Effective mass along ∇y from the ground state's density, in a rectangular lattice with plane group pg

In the infinite continuum, H = −∇² + (∇²√ρ)/√ρ has ground state √ρ, where

ρ = 1 + 0.5 C₁ + 0.5 C₂ + 0.7 C₃ + 0.5 C₄
C₁ = cos x
C₂ = sin x sin y
C₃ = sin x cos y
C₄ = sin 2x cos y

The coordinates are the phases of the reciprocal basis vectors, in which ∇² = ∂x² + 1.5∂y². For small k along ∇y the lowest band is φ|k|². Bound φ = m/m*, which is also a mean-field condensate's superfluid fraction at this density.

Bounds are rounded outwards (lower ones down, upper ones up). Percentages come from the printed numbers.

For periodic u, the state √ρ exp(iκ(y + u)) has energy κ²J, where J = ⟨ρ|∇(y + u)|²⟩ is a mean over the cell. The best u is exact to order κ², so φ = min J/1.5. Subdividing the cell proves 0.08 ≤ ρ ≤ 2.42, so φ ≥ 0.08. By Cauchy–Schwarz, any conserved current also gives a lower bound. A uniform one gives φ ≥ 1/⟨1/ρ⟩ ≥ 0.61, and straight streamlines (Leggett) the mean of each line's harmonic mean, φ ≥ 0.71. At fixed y, ρ averages to 1, so no u(y) improves on φ ≤ 1.

Any u has a residual r = ∇·ρ∇(y + u), and correcting it would lower J by exactly ⟨r (−∇·ρ∇)⁻¹ r⟩. Replacing ρ there by its extremes puts the minimum between J − R/0.08 and J − R/2.42, where R = ⟨r (−∇²)⁻¹ r⟩. These 17 waves are needed, with −∇²f = tf:

wave | t | mean square
f₁ = sin x sin y | 2.5 | 1/4
f₂ = sin x cos y | 2.5 | 1/4
f₃ = sin 2x sin y | 5.5 | 1/4
f₄ = cos x | 1 | 1/2
f₅ = cos 2x | 4 | 1/2
f₆ = sin 2x cos y | 5.5 | 1/4
f₇ = cos 2y | 6 | 1/2
f₈ = sin 2y | 6 | 1/2
f₉ = cos x cos 2y | 7 | 1/4
f₁₀ = cos x sin 2y | 7 | 1/4
f₁₁ = cos 3x | 9 | 1/2
f₁₂ = cos 2x cos 2y | 10 | 1/4
f₁₃ = cos 2x sin 2y | 10 | 1/4
f₁₄ = sin 3x sin y | 10.5 | 1/4
f₁₅ = cos 3x cos 2y | 15 | 1/4
f₁₆ = cos 3x sin 2y | 15 | 1/4
f₁₇ = cos 4x sin 2y | 22 | 1/4

∇y·∇C₁ = 0, ∇y·∇C₂ = 1.5 f₂, ∇y·∇C₃ = −1.5 f₁ and ∇y·∇C₄ = −1.5 f₃. So u = 0 has r = −1.05 f₁ + 0.75 f₂ − 0.75 f₃ and R = 1.05²×(1/4)/2.5 + 0.75²×(1/4)/2.5 + 0.75²×(1/4)/5.5 ≈ 0.1921, giving −0.61 ≤ φ ≤ 0.95, which gains nothing from below. Next vary u in f₁, f₂ and f₃.

−∇·(C₁∇f₁) = (7/4) f₃
−∇·(C₂∇f₁) = −(1/2) f₅ − (3/4) f₇ + (5/4) f₁₂
−∇·(C₃∇f₁) = (3/4) f₈ − (5/4) f₁₃
−∇·(C₄∇f₁) = (1/2) f₁₀ − (3/2) f₁₆
−∇·(C₁∇f₂) = (7/4) f₆
−∇·(C₂∇f₂) = (3/4) f₈ − (5/4) f₁₃
−∇·(C₃∇f₂) = −(1/2) f₅ + (3/4) f₇ − (5/4) f₁₂
−∇·(C₄∇f₂) = −(1/4) f₄ + (1/2) f₉ − (3/4) f₁₁ − (3/2) f₁₅
−∇·(C₁∇f₃) = (7/4) f₁ + (15/4) f₁₄
−∇·(C₂∇f₃) = (1/2) f₄ − (5/4) f₉ − (3/2) f₁₁ + (9/4) f₁₅
−∇·(C₃∇f₃) = (5/4) f₁₀ − (9/4) f₁₆
−∇·(C₄∇f₃) = (3/4) f₈ − (11/4) f₁₇

With coefficients c₁, c₂ and c₃, J = 1.5 + 0.525 c₁ − 0.375 c₂ + 0.375 c₃ + 0.625 c₁² + 0.4375 c₁c₃ + 0.625 c₂² + 1.375 c₃². Near its minimum, u = −0.39 f₁ + 0.3 f₂ − 0.07 f₃ has J ≈ 1.3265 and
r = −0.01375 f₁ − 0.02375 f₃ + 0.055 f₄ + 0.0075 f₅ − 0.2625 f₆ − 0.30375 f₇ + 0.1185 f₈ − 0.11875 f₉ + 0.15875 f₁₀ + 0.06 f₁₁ + 0.50625 f₁₂ − 0.15375 f₁₃ + 0.13125 f₁₄ + 0.30375 f₁₅ − 0.40275 f₁₆ − 0.09625 f₁₇.
Then R ≈ 0.0269 (its largest parts being 29% from f₇, 24% from f₁₂ and 12% from f₆), so 0.66 ≤ φ ≤ 0.88. The best u has the symmetry of ∇y·∇ρ, and all such waves up to a cutoff give:

symmetrized waves in u | J/1.5 ≤ | φ ≥ | φ ≤ | width/(1 − φ) | time
6 with t ≤ 5.5 | 0.88 | 0.68 | 0.88 | 140% | 0.9 ms
15 with t ≤ 10.5 | 0.866 | 0.799 | 0.864 | 45% | 0.7 ms
35 with t ≤ 26.5 | 0.860 | 0.844 | 0.859 | 10% | 10 ms
81 with t ≤ 62.5 | 0.8571 | 0.8556 | 0.8570 | 0.98% | 1 ms
180 with t ≤ 144 | 0.85680 | 0.85668 | 0.85680 | 0.084% | 9 ms
399 with t ≤ 310 | 0.8567761 | 0.8567727 | 0.8567760 | 0.0023% | 39 ms

So 1.1671662 ≤ m*/m ≤ 1.1671708. Second order in ρ − 1 gives 1 − 0.1921/1.5, which is provably too high, by about 11% of 1 − φ. Along ∇x, φ lies in [0.772, 0.773], so that direction is heavier.

Changing the modulation gives:

ρ | second order | certified φ
1 + 0.25 C₁ + 0.25 C₂ + 0.35 C₃ + 0.25 C₄ | 0.968 | [0.968, 0.969]
1 − 0.25 C₁ − 0.25 C₂ − 0.35 C₃ − 0.25 C₄ | 0.968 | [0.963, 0.964]
1 + 0.5 C₁ + 0.7 C₃ + 0.5 C₄ | 0.909 | [0.912, 0.913]